Four estimates tested against bounds for a lattice exciton on an open chain of three sites

The bonds ⟨ij⟩ are 1–2, 2–3. An electron hops with amplitude −t and a hole with −t′. They have energy U on the same site and V on bonded sites. On which side of the lowest eigenvalue E₀ do the usual estimates from three moments of a state φ fall?
  (a) t = 1; t′ = 4; U = −8; V = −2; φ is built from a configuration of lowest energy
  (b) t = 1; t′ = 4; U = −4; V = 0; φ is spread over all configurations
  (c) t = 1; t′ = 1; U = −3; V = 0; φ is spread over all configurations

Bounds are rounded outwards (lower ones down, upper ones up), while estimates and Ritz values are rounded to the nearest. Percentages come from the rounded numbers as printed.

(a) Let ψ depend on the particles' sites, in the order named. No off-diagonal element is positive, so by Perron–Frobenius some ground state is nonnegative and has every symmetry. Up to the site permutation (1 3), the amplitudes (with their weights) are ψ₁ on [1,1] (2), ψ₂ on [1,2] (2), ψ₃ on [1,3] (2), ψ₄ on [2,1] (2), ψ₅ on [2,2] (1). The weight w counts the configurations that share an amplitude. H is symmetric for the squared norm Σ wψ², and ⟨H⟩ = Σ wψ(Hψ)/Σ wψ². On the amplitudes, H acts as
  (Hψ)₁ = −8ψ₁ − 4ψ₂ − ψ₄
  (Hψ)₂ = −4ψ₁ − 2ψ₂ − 4ψ₃ − ψ₅
  (Hψ)₃ = −4ψ₂ − ψ₄
  (Hψ)₄ = −ψ₁ − ψ₃ − 2ψ₄ − 4ψ₅
  (Hψ)₅ = −2ψ₂ − 8ψ₄ − 8ψ₅

φ = (1, 0, 0, 0, 0) has Hφ = (−8, −4, 0, −1, 0) and H²φ = (81, 40, 17, 10, 16). Its means of H, H² and H³ are −16/2, 162/2, −1636/2, so its energy is η = −8, with variance σ² = 17 and third central moment κ = 102. In the span of φ and Hφ, the Ritz values are η + y ± √(y² + σ²) with y = κ/(2σ²), here −5 ± √(9 + 17) ≈ −10.099, 0.099, and φ's squared overlap with the lower state is p = [1 + y/√(y² + σ²)]/2 ≈ 0.794.

For any positive ψ, the lowest level is a weighted average of the entry-by-entry ratios Hψ/ψ, as the overlap of ψ with that nonnegative ground state shows. So the least ratio is a lower bound (Barta), while ⟨H⟩ is an upper bound. ψ = (23, 18, 8, 25, 56) gives Hψ = (−281, −216, −97, −305, −684), with ratios of about −12.22, −12, −12.125, −12.2, −12.21. The least gives E₀ ≥ −281/23 ≥ −12.2174, and ⟨H⟩ = (−12926 − 7776 − 1552 − 15250 − 38304)/(1058 + 648 + 128 + 1250 + 3136) ≤ −12.1877.

Hence −12.2174 ≤ E₀ ≤ −12.1877, a gap of 0.71% of the trial energy's depth below the best unsymmetrized configuration (at −8). Numerically (uncertified) E₀ ≈ −12.1884, so the lower bound has 98% of the slack.

Set against that enclosure, the estimates from φ (with the Ritz values and p unrounded) are
  Weinstein, η − σ: −12.123, above E₀
  Temple, η − σ²/(β − η) with the upper Ritz value for β: −10.099, above E₀
  Davidson, which multiplies the lower Ritz value's gain on η by 2 − p: −10.531, above E₀
  connected moments, η − σ⁴/κ: −10.833, above E₀
Temple's formula has returned the lower Ritz value, an upper bound: it needs a β that is at most the second level. Weinstein's interval η ± σ always holds some level, but here not the lowest.

(b) Now
  (Hψ)₁ = −4ψ₁ − 4ψ₂ − ψ₄
  (Hψ)₂ = −4ψ₁ − 4ψ₃ − ψ₅
  (Hψ)₃ = −4ψ₂ − ψ₄
  (Hψ)₄ = −ψ₁ − ψ₃ − 4ψ₅
  (Hψ)₅ = −2ψ₂ − 8ψ₄ − 4ψ₅

φ = (1, 1, 1, 1, 1) has Hφ = (−9, −9, −5, −6, −14) and H²φ = (78, 70, 42, 70, 122). Its means of H, H² and H³ are −72/9, 642/9, −5632/9, so η = −8, with σ² = 22/3 and κ = 560/9. The Ritz values are −124/33 ± √(19600/1089 + 22/3) ≈ −8.791, 1.275, and p ≈ 0.921.

ψ = (21, 20, 12, 25, 48) gives Hψ = (−189, −180, −105, −225, −432), with ratios −9, −9, −8.75, −9, −9. The least gives E₀ ≥ −9, and ⟨H⟩ = (−7938 − 7200 − 2520 − 11250 − 20736)/(882 + 800 + 288 + 1250 + 2304) ≤ −8.9869.

Hence −9 ≤ E₀ ≤ −8.9869, a gap of 0.26% of the trial energy's depth below the best unsymmetrized configuration (at −4). Numerically E₀ ≈ −8.9874, so the lower bound has 96% of the slack.

Set against that enclosure, the estimates from φ (with the Ritz values and p unrounded) are
  Weinstein: −10.708, below E₀
  Temple: −8.791, above E₀
  Davidson: −8.853, above E₀
  connected moments: −8.864, above E₀

(c) Now
  (Hψ)₁ = −3ψ₁ − ψ₂ − ψ₄
  (Hψ)₂ = −ψ₁ − ψ₃ − ψ₅
  (Hψ)₃ = −ψ₂ − ψ₄
  (Hψ)₄ = −ψ₁ − ψ₃ − ψ₅
  (Hψ)₅ = −2ψ₂ − 2ψ₄ − 3ψ₅

φ = (1, 1, 1, 1, 1) has Hφ = (−5, −3, −2, −3, −7) and H²φ = (21, 14, 6, 14, 33). Its means of H, H² and H³ are −33/9, 143/9, −633/9, so η = −11/3, with σ² = 22/9 and κ = 158/27. The Ritz values are −163/66 ± √(6241/4356 + 22/9) ≈ −4.439, −0.501, and p ≈ 0.804.

ψ = (8, 6, 3, 6, 16) gives Hψ = (−36, −27, −12, −27, −72), with ratios −4.5, −4.5, −4, −4.5, −4.5. The least gives E₀ ≥ −9/2 = −4.5, and ⟨H⟩ = (−576 − 324 − 72 − 324 − 1152)/(128 + 72 + 18 + 72 + 256) = −408/91 ≤ −4.4835.

Hence −4.5 ≤ E₀ ≤ −4.4835, a gap of 1.1% of the trial energy's depth below the best unsymmetrized configuration (at −3). Numerically E₀ ≈ −4.4853, so the lower bound has 89% of the slack.

Set against that enclosure, the estimates from φ (with the Ritz values and p unrounded) are
  Weinstein: −5.230, below E₀
  Temple: −4.439, above E₀
  Davidson: −4.590, below E₀
  connected moments: −4.688, below E₀